Bounds on the charge dispersion of a superconducting island with Josephson energy −5 cos φ − 0.8 cos 2φ − 3 cos 3φ

A superconducting island has H = 4(n − g)² + V in units of its charging energy e²/2C, with V = −5 cos φ − 0.8 cos 2φ − 3 cos 3φ. The phase φ has period 2π, and n = −i d/dφ counts Cooper pairs, with no cut-off. The offset charge is g. V has a local minimum of −8.80 at φ = 0; local minima of −0.293 at φ ≈ ±1.96; local maxima of 1.53 at φ ≈ ±1.27; a local maximum of 7.20 at φ = π. Bound the charge dispersion, Δ, which is the ground energy at g = ½ minus that at g = 0.

Bounds, including derived ones, are rounded outwards (lower ones down, upper ones up). The relative width of Δ's interval comes from the printed numbers.

Gauging g away makes ψ periodic at g = 0 and antiperiodic at g = ½. Let E₀ be the lowest periodic level, and E₊ and E₋ the lowest even and odd antiperiodic ones, so that Δ = min(E₊, E₋) − E₀. In z = cos φ, V = −12z³ − 1.6z² + 4z + 0.8. Each of these states has the sign of a known function G, so μₜ = ∫zᵗ Gψ dφ are moments of a positive measure (Handy and Bessis). Write (H − E)Gh = GR, with primes for d/dz. Then ∫GRψ = 0 for h = zᵗ is their recursion, and their Hankel minors are nonnegative.
For E₀, with G = 1 and μ₀ = 1:
  R = (4z² − 4)h″ + 4zh′ + (−12z³ − 1.6z² + 4z + 0.8 − E)h
  −12μₜ₊₃ − 1.6μₜ₊₂ + 4μₜ₊₁ + [0.8(5t² + 1) − E]μₜ − 4t(t − 1)μₜ₋₂ = 0
  μ₃ = (4 − 5E + 20μ₁ − 8μ₂)/60
  μ₄ = (−8 + 10E + 320μ₁ − 75Eμ₁ + 316μ₂)/900
  μ₅ = (−8684 − 395E + 860μ₁ + 150Eμ₁ + 17668μ₂ − 1125Eμ₂)/13500
  μ₂μ₄ − μ₃² = (−16 + 40E − 25E² − 160μ₁ + 200Eμ₁ + 32μ₂ − 40Eμ₂ − 400μ₁² + 1600μ₁μ₂ − 300Eμ₁μ₂ + 1200μ₂²)/3600 ≥ 0
For E₊, with G = cos(φ/2) and μ₀ = 1:
  R = (4z² − 4)h″ + (8z − 4)h′ + (−12z³ − 1.6z² + 4z + 1.8 − E)h
  −12μₜ₊₃ − 1.6μₜ₊₂ + 4μₜ₊₁ + [0.2(20t² + 20t + 9) − E]μₜ − 4tμₜ₋₁ − 4t(t − 1)μₜ₋₂ = 0
  μ₃ = (9 − 5E + 20μ₁ − 8μ₂)/60
  μ₄ = (−318 + 10E + 695μ₁ − 75Eμ₁ + 316μ₂)/900
  μ₅ = (−7689 − 395E − 8890μ₁ + 150Eμ₁ + 27793μ₂ − 1125Eμ₂)/13500
  μ₂μ₄ − μ₃² = (−81 + 90E − 25E² − 360μ₁ + 200Eμ₁ − 1128μ₂ − 40Eμ₂ − 400μ₁² + 3100μ₁μ₂ − 300Eμ₁μ₂ + 1200μ₂²)/3600 ≥ 0
For E₋, with G = sin(φ/2) and μ₀ = 1:
  R = (4z² − 4)h″ + (8z + 4)h′ + (−12z³ − 1.6z² + 4z + 1.8 − E)h
  −12μₜ₊₃ − 1.6μₜ₊₂ + 4μₜ₊₁ + [0.2(20t² + 20t + 9) − E]μₜ + 4tμₜ₋₁ − 4t(t − 1)μₜ₋₂ = 0
  μ₃ = (9 − 5E + 20μ₁ − 8μ₂)/60
  μ₄ = (282 + 10E + 695μ₁ − 75Eμ₁ + 316μ₂)/900
  μ₅ = (−8889 − 395E + 9110μ₁ + 150Eμ₁ + 27793μ₂ − 1125Eμ₂)/13500
  μ₂μ₄ − μ₃² = (−81 + 90E − 25E² − 360μ₁ + 200Eμ₁ + 1272μ₂ − 40Eμ₂ − 400μ₁² + 3100μ₁μ₂ − 300Eμ₁μ₂ + 1200μ₂²)/3600 ≥ 0

An h with R > 0 contradicts this, and so excludes E. For G = 1 and E = −2.713,
  h = z⁷ + 2z⁶ + 2.5z⁵ + 8.6z⁴ + 18z³ + 17.5z² + 35.45z + 40.03
  h′ = 7z⁶ + 12z⁵ + 12.5z⁴ + 34.4z³ + 54z² + 35z + 35.45
  h″ = 42z⁵ + 60z⁴ + 50z³ + 103.2z² + 108z + 35
  R = −12z¹⁰ − 25.6z⁹ − 29.2z⁸ + 100.313z⁷ + 75.266z⁶ − 113.6175z⁵ − 40.7882z⁴ + 44.154z³ + 6.4295z² − 5.54415z + 0.62539
R is positive for −1 < z < 1, with minimum 0.030 at z ≈ 0.191. As h > 0 too, the local energy E + R/h exceeds E, and E₀ > −2.713 (Barta).
For G = 1 and E = −2.698,
  h = −z⁷ − 2z⁶ − 2.5z⁵ − 8.6z⁴ − 18z³ − 17.53z² − 35.73z − 39.8
  h′ = −7z⁶ − 12z⁵ − 12.5z⁴ − 34.4z³ − 54z² − 35.06z − 35.73
  h″ = −42z⁵ − 60z⁴ − 50z³ − 103.2z² − 108z − 35.06
  R = 12z¹⁰ + 25.6z⁹ + 29.2z⁸ − 100.298z⁷ − 75.236z⁶ + 114.015z⁵ + 44.3252z⁴ − 46.316z³ − 8.23994z² + 4.89646z + 1.0196
R is positive for −1 < z < 1, with minimum 0.048 at z ≈ −0.862. Here h < 0, so the local energy E + R/h is below E, and E₀ < −2.698.
For G = cos(φ/2) and E = −2.657,
  h = z⁷ + 2z⁶ + 2.6z⁵ + 8z⁴ + 23z³ + 21.9z² + 35.21z + 71.18
  h′ = 7z⁶ + 12z⁵ + 13z⁴ + 32z³ + 69z² + 43.8z + 35.21
  h″ = 42z⁵ + 60z⁴ + 52z³ + 96z² + 138z + 43.8
  R = −12z¹⁰ − 25.6z⁹ − 30.4z⁸ + 136.297z⁷ + 38.514z⁶ − 160.0118z⁵ + 18.096z⁴ + 47.615z³ − 9.8397z² − 3.86903z + 1.20926
R is positive for −1 < z < 1. Also h > 0, so E₊ > −2.657.
For G = cos(φ/2) and E = −2.65,
  h = −z⁷ − 2z⁶ − 3z⁵ − 8z⁴ − 23.8z³ − 22.5z² − 36.66z − 73.28
  h′ = −7z⁶ − 12z⁵ − 15z⁴ − 32z³ − 71.4z² − 45z − 36.66
  h″ = −42z⁵ − 60z⁴ − 60z³ − 96z² − 142.8z − 45
  R = 12z¹⁰ + 25.6z⁹ + 35.2z⁸ − 135.65z⁷ − 30.5z⁶ + 118.73z⁵ + 5.12z⁴ − 32.294z³ + 0.083z² + 1.663z + 0.544
R is positive for −1 < z < 1, with minimum 0.053 at z ≈ 0.501. Here h < 0, so the local energy E + R/h is below E, and E₊ < −2.65.
Together these prove 0.041 < E₊ − E₀ < 0.063. The table has the best bounds found as more moments are used, each with an exactly checked h. Diagonalization guides the search for E.

moments up to | E₀ | E₊ | E₋ | Δ | seconds
z⁴ | [−7.1, 2.2] | [−6.4, 2.0] | [−2.8, 5.1] | ≤ 9.1 | 0.1
z⁶ | [−3.8, −1.1] | [−3.4, −1.9] | [1.9, 3.4] | ≤ 1.9 | 0.1
z⁸ | [−2.83, −2.58] | [−2.72, −2.60] | [2.77, 2.92] | ≤ 0.23 | 0.1
z¹⁰ | [−2.711, −2.699] | [−2.6559, −2.6511] | [2.8580, 2.8593] | [0.0431, 0.0599] | 0.2
z¹² | [−2.70562, −2.70517] | [−2.65343, −2.65327] | [2.85863, 2.85882] | [0.05174, 0.05235] | 0.2
z¹⁶ | [−2.70539742, −2.70539720] | [−2.65334349, −2.65334341] | [2.85873584, 2.85873587] | [0.05205371, 0.05205401] | 0.3

The last interval for Δ has a width of 5.8×10⁻⁶ times its midpoint. At g = ½ the ground state is even about φ = 0 in this gauge, and the first excitation energy lies in [5.51207925, 5.51207936].

The same method gives Δ as the capacitance is scaled, with V and the unit of energy kept.

factor | Δ
0.5 | [0.47407, 0.47419]
1 | [0.05205371, 0.05205401]
2 | [0.00169657, 0.00169737]
3 | [0.0001077868, 0.0001077953]